The mixture A₅B₂C in a two-dimensional trap, with Gaussian forces

Five bosons A of mass 2, two bosons B of mass 1 and one particle C of mass 1 move in ℝ², each with p²/2m + ½mx² (ħ = ω = 1). A pair at distance r has V = 0.5 exp(−r²/4) for AA, V = −1.5 exp(−r²/4) for AB, V = −exp(−r²/4) for AC, V = exp(−r²/4) for BB and V = exp(−r²/4) for BC. E is the ground-state energy.

Bounds, including those on the pairs' levels, are rounded outwards (lower ones down, upper ones up). The gap and percentages come from the printed numbers.

The total mass is 10 + 2 + 1 = 13. Post's identity makes H − 1 a sum of pair terms ½wp² + ½kr² + V, with k = mm′/13 and w = (m + m′)²/(13mm′). Bazley's projection certifies their levels.
pair | number | k | w | √(wk) | first order | level ≥
AA | 10 | 4/13 | 4/13 | 0.3077 | 0.3077 + 0.4000 | 0.6948
AB | 10 | 2/13 | 9/26 | 0.2308 | 0.2308 − 1.0909 | −0.9760
AC | 5 | 2/13 | 9/26 | 0.2308 | 0.2308 − 0.7273 | −0.5563
BB | 1 | 1/13 | 4/13 | 0.1538 | 0.1538 + 0.6667 | 0.5755
BC | 2 | 1/13 | 4/13 | 0.1538 | 0.1538 + 0.6667 | 0.5755
So E ≥ 1 + 10 × 0.6948 − 10 × 0.9760 − 5 × 0.5563 + 0.5755 + 2 × 0.5755 = −2.8670.

The internal kinetic energy of A₅ and B₂ can be reshared, since any normalized mix of pᵢ − P/N, pⱼ − P′/N′ and two species' relative momentum is conjugate to r, with P and P′ their total momenta. A share s from N bosons of total mass M gives like pairs w = 4s/M, and n unlike pairs √w = Σ√(s(N − 1)²/Mn) + √((M + M′)²/13MM′n). A gives 0.285 (was 10/13) to AA, 0.523 (was 2/13) to AB and 0.192 (was 1/13) to AC; B gives 0.951 (was 10/13) to AB, 0.035 (was 2/13) to BB and 0.014 (was 1/13) to BC (0.84 s to optimize).
pair | w, rounded down | √(wk) | first order | level ≥
AA | 0.285 × 2/5 ≥ 0.11400 | 0.1873 | 0.1873 + 0.4340 | 0.6096
AB | [√(0.523 × 4/25) + √(0.951 × 1/20) + √(18/325)]² ≥ 0.55156 | 0.2913 | 0.2913 − 1.0181 | −0.8499
AC | [√(0.192 × 8/25) + √(121/650)]² ≥ 0.46148 | 0.2665 | 0.2665 − 0.6978 | −0.4930
BB | 0.035 × 2 ≥ 0.070000 | 0.07338 | 0.0734 + 0.8074 | 0.5097
BC | [√(0.014 × 1/4) + √(9/52)]² ≥ 0.22580 | 0.1318 | 0.1318 + 0.7001 | 0.5585
Now E ≥ 1 + 10 × 0.6096 − 10 × 0.8499 − 5 × 0.4930 + 0.5097 + 2 × 0.5585 = −2.2413.

From above take exp(−½Σar²), with a = 0.26 for AA, 0.31 for AB, 0.26 for AC, 0.011 for BB and 0.0025 for BC. A pair has ⟨r²⟩ = R and ⟨exp(−r²/4)⟩ = (1 + R/4)^(−1), where R is its resistance in a network of conductances a. Modes within A have stiffness 5 × 0.26 + 2 × 0.31 + 1 × 0.26 = 2.18 and within B have stiffness 5 × 0.31 + 2 × 0.011 + 1 × 0.0025 = 1.5745. Energies are rounded up.
pair | R | (1/2)a(1/m + 1/m′) | (1/2)kR | ⟨V⟩ | all such pairs
AA | 2/2.18 ≈ 0.9174 | 0.1300 | 0.1412 | 0.4068 | 6.7800
AB | (4/5)/2.18 + (1/2)/1.5745 + 1/3.105 ≈ 1.0066 | 0.2325 | 0.0775 | −1.1984 | −8.8840
AC | (4/5)/2.18 + 1/1.305 ≈ 1.133 | 0.1950 | 0.0872 | −0.7792 | −2.4850
BB | 2/1.5745 ≈ 1.2702 | 0.0110 | 0.0489 | 0.7590 | 0.8189
BC | (1/2)/1.5745 + 1/0.92091 ≈ 1.4034 | 0.0025 | 0.0540 | 0.7403 | 1.5936
With the centre of mass, E ≤ −1.1765.

So −2.2413 ≤ E ≤ −1.1765. The gap 1.0648 is 4.8% of the trial state's Σ|⟨V⟩| = 22.2, and resharing closed 37% of Post's. Gaussians of the unrounded widths overshoot the reshared levels by totals of 0.0053 for AA, 0.0297 for AB, 0.0230 for AC, 0.3258 for BB and 0.6325 for BC, leaving 0.0485 for the trial state's extra kinetic energy and rounding. Attraction wins, as E is below the free 8. Without the trap this state has internal energy −4.956 or less, so some of the atoms bind by themselves.

Changing only AB gives:
V for AB | A's share to AB | Post | reshared | upper
1.5 exp(−r²/4) | 0.11 | 16.690 | 16.875 | 18.398
−0.75 exp(−r²/4) | 0.387 | 3.380 | 3.742 | 4.691
−3 exp(−r²/4) | 0.686 | −15.934 | −14.741 | −13.554